The Neumann gap of a polyomino of 15 squares

· A · B · ·
· C D E F ·
G H I J K L
M · N · · ·
O · · · · ·

With ∂ψ/∂n = 0 on the boundary of these 15 unit squares, the continuum −∇² has λ₁ = 0. Bound λ₂. Does the Payne–Weinberger bound for convex regions survive?

Bounds are rounded outwards (lower ones down, upper ones up). Widths and ratios come from the printed bounds.

Let m be the mean of ψ on a square. Over adjacent pairs, Σ(m − m′)² ≤ ∫|∇ψ|², and the variance within the squares is at most ∫|∇ψ|²/π². Adding the variances between and within them gives 1/λ₂ ≤ 1/a + 1/π², where a is the gap of the squares' graph Laplacian.

Dropping CH, EJ and FK leaves a tree. Join every pair of squares by its path. By Cauchy–Schwarz, 15/a is at most the largest total length of the paths through one link.

link | smaller side | sizes | each side's summed distances to it | total length
DI | ABCDEF | 6, 9 | 8, 17 | 6×9 + 9×8 + 6×17 = 228
HI | GHMO | 4, 11 | 6, 21 | 4×11 + 11×6 + 4×21 = 194
GH | GMO | 3, 12 | 3, 32 | 3×12 + 12×3 + 3×32 = 168
DE | BEF | 3, 12 | 2, 29 | 3×12 + 12×2 + 3×29 = 147
IJ | JKL | 3, 12 | 3, 25 | 3×12 + 12×3 + 3×25 = 147
GM | MO | 2, 13 | 1, 44 | 2×13 + 13×1 + 2×44 = 127
JK | KL | 2, 13 | 1, 37 | 2×13 + 13×1 + 2×37 = 113
CD | AC | 2, 13 | 1, 31 | 2×13 + 13×1 + 2×31 = 101
MO | O | 1, 14 | 0, 57 | 14 + 57 = 71
KL | L | 1, 14 | 0, 50 | 14 + 50 = 64
AC | A | 1, 14 | 0, 44 | 14 + 44 = 58
BE | B | 1, 14 | 0, 42 | 14 + 42 = 56
EF | F | 1, 14 | 0, 42 | 14 + 42 = 56
IN | N | 1, 14 | 0, 30 | 14 + 30 = 44

So a ≥ 5/76 and λ₂ ≥ 0.0653. The full Laplacian has the diagonal (1, 1, 3, 3, 4, 2, 2, 3, 4, 3, 3, 1, 2, 1, 1). With 0.16 taken off it, the pivots are 0.840, 0.840, 1.65, 2.23, 2.20, 1.39, 1.84, 1.48, 2.05, 1.24, 0.283, −2.70, 1.21, 0.938, 5.8×10⁻⁵. Only L's is negative, so a > 0.16 and λ₂ ≥ 0.157. From above, try a bilinear ψ with these corner values:

  ·   1   2  −8  −7   ·   ·
  ·   2   1  −5  −8  −9   ·
 11   6   1  −4  −8 −10 −12
 13  11   1  −3  −8 −11 −12
 18  18  −2  −1   ·   ·   ·
 20  20   ·   ·   ·   ·   ·

Summed from A to O, ∫|∇ψ|² = (4 + 28 + 94 + 184 + 76 + 16 + 156 + 400 + 124 + 124 + 40 + 16 + 226 + 40 + 24)/6 = 776/3, ∫ψ² = (82 + 1774 + 268 + 202 + 1444 + 2764 + 3858 + 1006 + 118 + 1252 + 3100 + 4564 + 8212 + 70 + 13008)/36 = 20861/18 and ∫ψ = 1/2. Without its mean, ψ gives λ₂ ≤ 0.224. On triangles of diameter h, Crouzeix–Raviart elements with Liu's correction, and conforming linear ones, give these lower and upper bounds:

h | edges | lower | upper | width/upper | time
1 | 103 | 0.176 | 0.226 | 22% | 9 ms
1/2 | 386 | 0.189 | 0.210 | 10% | 20 ms
1/4 | 1492 | 0.1950 | 0.2028 | 3.8% | 30 ms
1/8 | 5864 | 0.1973 | 0.2004 | 1.5% | 0.2 s (also bounding λ₃ to λ₆)

The farthest corners are 6 apart across and 3 in height. For a convex region, Payne and Weinberger would give λ₂ ≥ π²/45 = 0.219. Here that is false: it is 1.09 times the upper bound 0.2004.